Counting the levels of BBe⁸⁺ under −32/9 at R = 6

An electron in ℝ³ has H = −½Δ − 5/r_A − 4/r_B in atomic units, with A and B fixed 6 apart. How many states, not counting spin, lie below E = −32/9?

Intervals for energies are rounded outwards (lower ends down, upper ends up). The percentage comes from the printed numbers.

The united atom, of charge 9, has n < 27/8 there, or 1 + 4 + 9 = 14 states. Separate atoms, each shifted by the other charge over R, have 1 + 4 = 5 on A under −26/9 and 1 on B under −49/18. The classical phase space holds 4.69. None of this is a proof.

With ξ = (r_A+r_B)/6, η = (r_B−r_A)/6 and axial angular momentum ±m, 2r_Ar_B(H + 32/9) splits into
X = −∂(ξ²−1)∂ + m²/(ξ²−1) + 64(ξ²−1) − 54ξ and Y = −∂(1−η²)∂ + m²/(1−η²) + 64(1−η²) − 6η.
Its positive prefactor keeps the number of negative directions, so each pair of eigenvalues with αᵢ + βⱼ < 0 is one level under −32/9, whose united-atom name has l = j+m and n = i+l+1. On Laguerre and Legendre series X and Y are diagonal plus squares. Dropping all squares gives αᵢ ≥ 16(2i+m+1) − m²/4 − 62.015625 and βⱼ ≥ l(l+1) − 6. Keeping the squares among the first N and L coefficients raises these floors, and setting the other coefficients to zero gives ceilings. That brackets the number of levels at each m:
N | L | m=0 | m=1 | m≥2 | states | time
0 | 0 | 0–12 | 0–6 | 0–3 | 0–30 | 1 ms
2 | 3 | 2–9 | 0–4 | 0–1 | 2–19 | 3 ms
3 | 5 | 3–6 | 1–2 | 0 | 5–10 | 3 ms
4 | 7 | 4 | 1 | 0 | 6 | 3 ms

Here are the eigenvalues, each certified to a unit in its last place, and the last β with which each α has a negative sum. All of them grow with m, so the first empty m ends the list.
m = 0: α = −40.6, −11.2, 22.3, …; β = 9.4, 20.6, 37.7, 46.9, …. −40.6 pairs up to 37.7 (1sσ to 3dσ); −11.2 pairs up to 9.4 (2sσ).
m = 1: α = −27.0, 4.6, …; β = 24.7, 35.0, …. −27.0 pairs up to 24.7 (2pπ).
m = 2: α = −13.2, …; β = 39.9, …. No sum is negative.
That makes exactly 4 + 2×(1) = 6 states.

Compared with the united atom, 3sσ, 3pσ, 3pπ, 3dπ and 3dδ have risen above −32/9. The last level in is 2sσ, in [−3.74, −3.73], and the first out is 4fσ, in [−2.97, −2.96]. Phase space was 22% too low.

At R = 3, X's last terms become 16(ξ²−1) − 27ξ, and Y's 16(1−η²) − 3η.
m = 0: α = −21.8, −8.1, 9.5, …; β = 4.3, 9.4, 15.8, 20.6, 28.4, …. −21.8 pairs up to 20.6 (1sσ to 4fσ); −8.1 pairs up to 4.3 (2sσ).
m = 1: α = −16.2, −0.2, …; β = 11.5, 15.5, 21.3, …. −16.2 pairs up to 15.5 (2pπ, 3dπ).
m = 2: α = −10.3, …; β = 18.4, …. No sum is negative.
That makes exactly 5 + 2×(2) = 9 states. From R = 6, the list gains 3dπ and 4fσ.